Freezing one spin at a time: a lower bound for a C₁₂H₁₂ hydrocarbon with one pentagon in the Hubbard model

The molecule is C₁₂H₁₂, with the SMILES C=CC=CC1=C(C=C)C=CC1=C. Its 12 carbons, numbered in that order, have one π orbital each, and the 12 bonds are 1–2–…–8, 9–10–11–12, 5–11 and 6–9. The Hamiltonian is H = −t Σ hᵢⱼ + U Σ nᵢ↑nᵢ↓, where hᵢⱼ = Σσ (c†ᵢσ cⱼσ + h.c.) hops along a bond. Here t = 1 and U = 4, so energies are in units of t.

We bound E₀, the lowest energy of this finite lattice model with 12 π electrons, from below using only 12×12 matrices.

Bounds are rounded outwards (lower ones down, upper ones up), unless marked “about”. Gaps and percentages come from the printed numbers.

The Hückel levels are −2.342, −1.654, −1.423, −1, −0.754, −0.296, 0.186, 0.692, 1, 1.583, 1.840 and 2.166, so 12 free electrons close a shell below a gap of 0.482. Minimizing the one-body part and the interaction separately gives about −14.94. From above, the best determinant found, which breaks spin symmetry with |n↑ − n↓| up to 0.88, gives −5.261 and a Lanczos vector of spin 0 over 853,776 determinants gives E₀ ≤ −6.751, a correlation energy of 1.490.

Every multiplet has a state with six electrons of each spin. Write H = H↑ + H↓, where H↑ has the up spins' one-body terms and half of the interaction. The down electrons don't move in H↑ (a Falicov–Kimball model), so its minimum is found by freezing them on six atoms, raising those by 2, and filling the lowest six levels. H↓ has the same minimum. There are 924 patterns, and all were bounded in interval arithmetic in 0.07 s. These are the lowest eight and the highest two. A bond is cut if just one of its ends holds a frozen electron.

frozen on | equivalent patterns | bonds cut | moving electrons there | energy ≥
{2, 4, 6, 8, 10, 12} | 1 | 11 | 1.07 | −3.8696
{1, 3, 5, 7, 9, 12} | 1 | 11 | 1.07 | −3.8433
{1, 3, 5, 7, 10, 12} | 1 | 11 | 1.06 | −3.8259
{1, 3, 5, 7, 9, 11} | 1 | 11 | 1.05 | −3.8159
{2, 4, 6, 8, 10, 11} | 1 | 11 | 1.04 | −3.7871
{2, 4, 6, 8, 9, 11} | 1 | 11 | 1.03 | −3.7675
{2, 4, 6, 7, 10, 12} | 1 | 10 | 1.12 | −3.7495
{2, 4, 5, 7, 9, 12} | 1 | 10 | 1.11 | −3.7038
{1, 2, 9, 10, 11, 12} | 1 | 3 | 1.88 | −2.5270
{3, 4, 5, 6, 9, 10} | 1 | 4 | 1.45 | −2.5220

With {2, 4, 6, 8, 10, 12} frozen, the filled levels are −1.748, −0.927, −0.799, −0.414, −0.195 and 0.214, and the next is 2.030. No pattern cuts more than its 11 bonds. Before rounding, the filled levels add up to the table's first energy, so E₀ ≥ 2×(−3.8696) = −7.7392. That closes 88% of the distance from −14.94 to the upper bound and leaves 66% of the correlation energy.

Nothing yet makes the frozen and the moving electrons share one density, as the two spins do at Sᶻ = 0 in any multiplet. Adding Σ wᵢ(nᵢ↑ − nᵢ↓) to H↑ and subtracting it from H↓ leaves H unchanged, and keeps the halves mirror images. A moving electron now pays wᵢ and a frozen one −wᵢ. The table gives densities per spin and atom for the pattern above, each rounded on its own, and tuned values of w, with w₁ = 0.

atom | frozen | moving | trial state | w
1 | 0 | 0.88 | 0.50 | 0
2 | 1 | 0.20 | 0.50 | −0.04
3 | 0 | 0.83 | 0.50 | −0.02
4 | 1 | 0.19 | 0.50 | −0.08
5 | 0 | 0.80 | 0.51 | −0.01
6 | 1 | 0.23 | 0.50 | 0.14
7 | 0 | 0.81 | 0.50 | 0.17
8 | 1 | 0.13 | 0.50 | 0.1
9 | 0 | 0.82 | 0.50 | 0.1
10 | 1 | 0.20 | 0.51 | 0.12
11 | 0 | 0.78 | 0.49 | −0.05
12 | 1 | 0.13 | 0.49 | −0.08

lowest patterns now | bonds cut | filled levels' sum ≥ | Σw over the pattern | energy ≥
{1, 3, 5, 7, 9, 11} | 11 | −3.6514 | 0.19 | −3.8414
{2, 4, 6, 8, 10, 12} | 11 | −3.6785 | 0.16 | −3.8385
{1, 3, 5, 6, 8, 10} | 10 | −3.5039 | 0.33 | −3.8339
{2, 4, 6, 8, 10, 11} | 11 | −3.6384 | 0.19 | −3.8284
{2, 4, 6, 7, 10, 12} | 10 | −3.5957 | 0.23 | −3.8257
{1, 3, 6, 7, 10, 12} | 9 | −3.4915 | 0.33 | −3.8215

So E₀ ≥ 2×(−3.8414) = −7.6828, and the gap shrinks by 6%, to 63% of the correlation energy. For other U and electron numbers N the same steps give:

U | N | a lowest pattern at w = 0 | bonds cut | E₀ ≥ | with tuned w | E₀ ≤ (determinant)
−4 | 12 | {1, 3, 5, 7, 9, 11} | 11 | −31.740 | −31.680 | −29.296
0.5 | 12 | {2, 4, 6, 8, 10, 12} | 11 | −13.582 | −13.537 | −13.424
2 | 12 | {2, 4, 6, 8, 10, 12} | 11 | −10.464 | −10.379 | −8.991
8 | 12 | {2, 4, 6, 8, 10, 12} | 11 | −4.840 | −4.831 | −2.721
16 | 12 | {2, 4, 6, 8, 10, 12} | 11 | −2.649 | −2.647 | −1.371
4 | 10 | {1, 3, 4, 8, 12} | 5 | −10.142 | −9.463 | −7.089
4 | 14 | {2, 4, 5, 6, 7, 9, 11} | 7 | −2.194 | −1.541 | 0.713